A Robin wall in a quadratic-plus-cubic potential

(a) A particle on x > 0, with ψ′(0) = (1/2)ψ(0), has H = −d²/dx² + V with V = x³/2 + x² (ħ²/2m = 1). Enclose its lowest energy E₀.
(b) As in (a), with V = x³ + x².
(c) As in (a), with V = 2x³ + x².

Bounds are rounded outwards (lower ones down, upper ones up). Gaps and percentages come from the rounded numbers as printed.

(a) The energy is ∫(ψ′² + Vψ²) + (1/2)ψ(0)². Completing the square with any W gives ∫((ψ′ + Wψ)² + Uψ²), with U = V + W′ − W², plus a boundary term. The boundary term is (W(0) + 1/2)ψ(0)², so W(0) = −1/2 gives E₀ ≥ inf U.

With W = ax − 1/2, inf U is largest near a = 1.68. For W = 5x/3 − 1/2, U = x³/2 + x² + 5/3 − (25x²/9 − 5x/3 + 1/4), and
  U − 17/12 = x³/2 − 16x²/9 + 5x/3 = (1/2)x(x − 16/9)² + 7x/81 ≥ 0
so E₀ ≥ 17/12 > 1.416.

With W = ax/(x + 5) − 1/2, inf U is largest near a = 9.47. For W = 47x/(5(x + 5)) − 1/2, U = x³/2 + x² + 47/(x + 5)² − (89x − 25)²/(100(x + 5)²), and
  (x + 5)²(U − 163/100) = x⁵/2 + 6x⁴ + 45x³/2 − 1396x²/25 + 141x/5 = x²(x − 1)²(x/2 + 7) + 36x(x − 7/8)² + 4x²/25 + 51x/80 ≥ 0
so E₀ ≥ 163/100 = 1.63.

Upper bound. In this form of the energy a trial state needs no condition at 0. Take ψ = (1 + 3x)φ with φ = e^(−2x), so that ψ′/φ = 1 − 6x. Averaging over the normalized φ², ⟨xⁿ⁺¹⟩/⟨xⁿ⟩ = (n + 1)/4, so ⟨x⟩ = 1/4, ⟨x²⟩ = 1/8, ⟨x³⟩ = 3/32, ⟨x⁴⟩ = 3/32 and ⟨x⁵⟩ = 15/128. Then
  norm = ⟨9x² + 6x + 1⟩ = 9/8 + 3/2 + 1 = 29/8
  kinetic = ⟨36x² − 12x + 1⟩ = 9/2 − 3 + 1 = 5/2
  potential = ⟨9x⁵/2 + 12x⁴ + 13x³/2 + x²⟩ = 135/256 + 9/8 + 39/64 + 1/8 = 611/256
Also ψ(0)²/∫φ² = 4, so E₀ ≤ (5/2 + 611/256 + 2)/(29/8) = 1763/928 < 1.900.

So 1.630 ≤ E₀ ≤ 1.900, a gap of 15% of the zero-point energy. Numerically (uncertified) E₀ ≈ 1.7637. On the same scale the lower bounds 1.416 and 1.630 miss it by 20% and 7.6%, and the upper by 7.7%.

(b) The boundary term is (W(0) + 1/2)ψ(0)², so W(0) = −1/2 gives E₀ ≥ inf U.

With W = ax − 1/2, inf U is largest near a = 1.95. For W = 23x/12 − 1/2, U = x³ + x² + 23/12 − (529x²/144 − 23x/12 + 1/4), and
  U − 5/3 = x³ − 385x²/144 + 23x/12 = x(x − 385/288)² + 10751x/82944 ≥ 0
so E₀ ≥ 5/3 > 1.666.

With W = ax/(x + 5) − 1/2, inf U is largest near a = 10.4. For W = 21x/(2(x + 5)) − 1/2, U = x³ + x² + 105/(2(x + 5)²) − 25(4x − 1)²/(4(x + 5)²), and
  (x + 5)²(U − 9/5) = x⁵ + 11x⁴ + 35x³ − 384x²/5 + 32x + 5/4 = (x − 4/5)²(x³ + 63x²/5 + 1363x/25 + 125/64) + 3319x²/8000 + 1161x/5000 ≥ 0
so E₀ ≥ 9/5 = 1.8.

Upper bound. Take ψ = (1 + 3x)φ with φ = e^(−2x), so that ψ′/φ = 1 − 6x. Averaging over the normalized φ², ⟨xⁿ⁺¹⟩/⟨xⁿ⟩ = (n + 1)/4, so ⟨x⟩ = 1/4, ⟨x²⟩ = 1/8, ⟨x³⟩ = 3/32, ⟨x⁴⟩ = 3/32 and ⟨x⁵⟩ = 15/128. Then
  norm = ⟨9x² + 6x + 1⟩ = 9/8 + 3/2 + 1 = 29/8
  kinetic = ⟨36x² − 12x + 1⟩ = 9/2 − 3 + 1 = 5/2
  potential = ⟨9x⁵ + 15x⁴ + 7x³ + x²⟩ = 135/128 + 45/32 + 21/32 + 1/8 = 415/128
Also ψ(0)²/∫φ² = 4, so E₀ ≤ (5/2 + 415/128 + 2)/(29/8) = 991/464 < 2.136.

Take ψ = (1 + 3x + 8x²)φ with φ = e^(−3x), so that ψ′/φ = 7x − 24x². Averaging over the normalized φ², ⟨xⁿ⁺¹⟩/⟨xⁿ⟩ = (n + 1)/6, so ⟨x⟩ = 1/6, ⟨x²⟩ = 1/18, ⟨x³⟩ = 1/36, ⟨x⁴⟩ = 1/54, ⟨x⁵⟩ = 5/324, ⟨x⁶⟩ = 5/324 and ⟨x⁷⟩ = 35/1944. Then
  norm = ⟨64x⁴ + 48x³ + 25x² + 6x + 1⟩ = 32/27 + 4/3 + 25/18 + 1 + 1 = 319/54
  kinetic = ⟨576x⁴ − 336x³ + 49x²⟩ = 32/3 − 28/3 + 49/18 = 73/18
  potential = ⟨64x⁷ + 112x⁶ + 73x⁵ + 31x⁴ + 7x³ + x²⟩ = 280/243 + 140/81 + 365/324 + 31/54 + 7/36 + 1/18 = 1174/243
Also ψ(0)²/∫φ² = 6, so E₀ ≤ (73/18 + 1174/243 + 3)/(319/54) = 5777/2871 < 2.013.

So 1.800 ≤ E₀ ≤ 2.013, a gap of 11% of the zero-point energy. Numerically (uncertified) E₀ ≈ 1.9741. On the same scale the lower bounds 1.666 and 1.800 miss it by 16% and 8.8%, and the upper bounds 2.136 and 2.013 by 8.2% and 2.0%.

(c) The boundary term is (W(0) + 1/2)ψ(0)², so W(0) = −1/2 gives E₀ ≥ inf U.

With W = ax − 1/2, inf U is largest near a = 2.30. For W = 23x/10 − 1/2, U = 2x³ + x² + 23/10 − (529x²/100 − 23x/10 + 1/4), and
  U − 61/30 = 2x³ − 429x²/100 + 23x/10 + 1/60 = (x − 13/12)²(2x + 61/6060) + (84/2525)(x − 55/144)² ≥ 0
so E₀ ≥ 61/30 > 2.033.

Upper bound. Take ψ = (1 + 4x)φ with φ = e^(−5x/2), so that ψ′/φ = 3/2 − 10x. Averaging over the normalized φ², ⟨xⁿ⁺¹⟩/⟨xⁿ⟩ = (n + 1)/5, so ⟨x⟩ = 1/5, ⟨x²⟩ = 2/25, ⟨x³⟩ = 6/125, ⟨x⁴⟩ = 24/625 and ⟨x⁵⟩ = 24/625. Then
  norm = ⟨16x² + 8x + 1⟩ = 32/25 + 8/5 + 1 = 97/25
  kinetic = ⟨100x² − 30x + 9/4⟩ = 8 − 6 + 9/4 = 17/4
  potential = ⟨32x⁵ + 32x⁴ + 10x³ + x²⟩ = 768/625 + 768/625 + 12/25 + 2/25 = 1886/625
Also ψ(0)²/∫φ² = 5, so E₀ ≤ (17/4 + 1886/625 + 5/2)/(97/25) = 24419/9700 < 2.518.

Take ψ = (1 + 7x/2 + 21x²/2)φ with φ = e^(−7x/2), so that ψ′/φ = 35x/4 − 147x²/4. Averaging over the normalized φ², ⟨xⁿ⁺¹⟩/⟨xⁿ⟩ = (n + 1)/7, so ⟨x⟩ = 1/7, ⟨x²⟩ = 2/49, ⟨x³⟩ = 6/343, ⟨x⁴⟩ = 24/2401, ⟨x⁵⟩ = 120/16807, ⟨x⁶⟩ = 720/117649 and ⟨x⁷⟩ = 720/117649. Then
  norm = ⟨441x⁴/4 + 147x³/2 + 133x²/4 + 7x + 1⟩ = 54/49 + 9/7 + 19/14 + 1 + 1 = 563/98
  kinetic = ⟨21609x⁴/16 − 5145x³/8 + 1225x²/16⟩ = 27/2 − 45/4 + 25/8 = 43/8
  potential = ⟨441x⁷/2 + 1029x⁶/4 + 140x⁵ + 189x⁴/4 + 9x³ + x²⟩ = 3240/2401 + 540/343 + 2400/2401 + 162/343 + 54/343 + 2/49 = 11030/2401
Also ψ(0)²/∫φ² = 7, so E₀ ≤ (43/8 + 11030/2401 + 7/2)/(563/98) < 2.345.

So 2.033 ≤ E₀ ≤ 2.345, a gap of 14% of the zero-point energy. Numerically (uncertified) E₀ ≈ 2.2904. On the same scale the lower bound misses it by 11%, and the upper bounds 2.518 and 2.345 by 9.9% and 2.4%.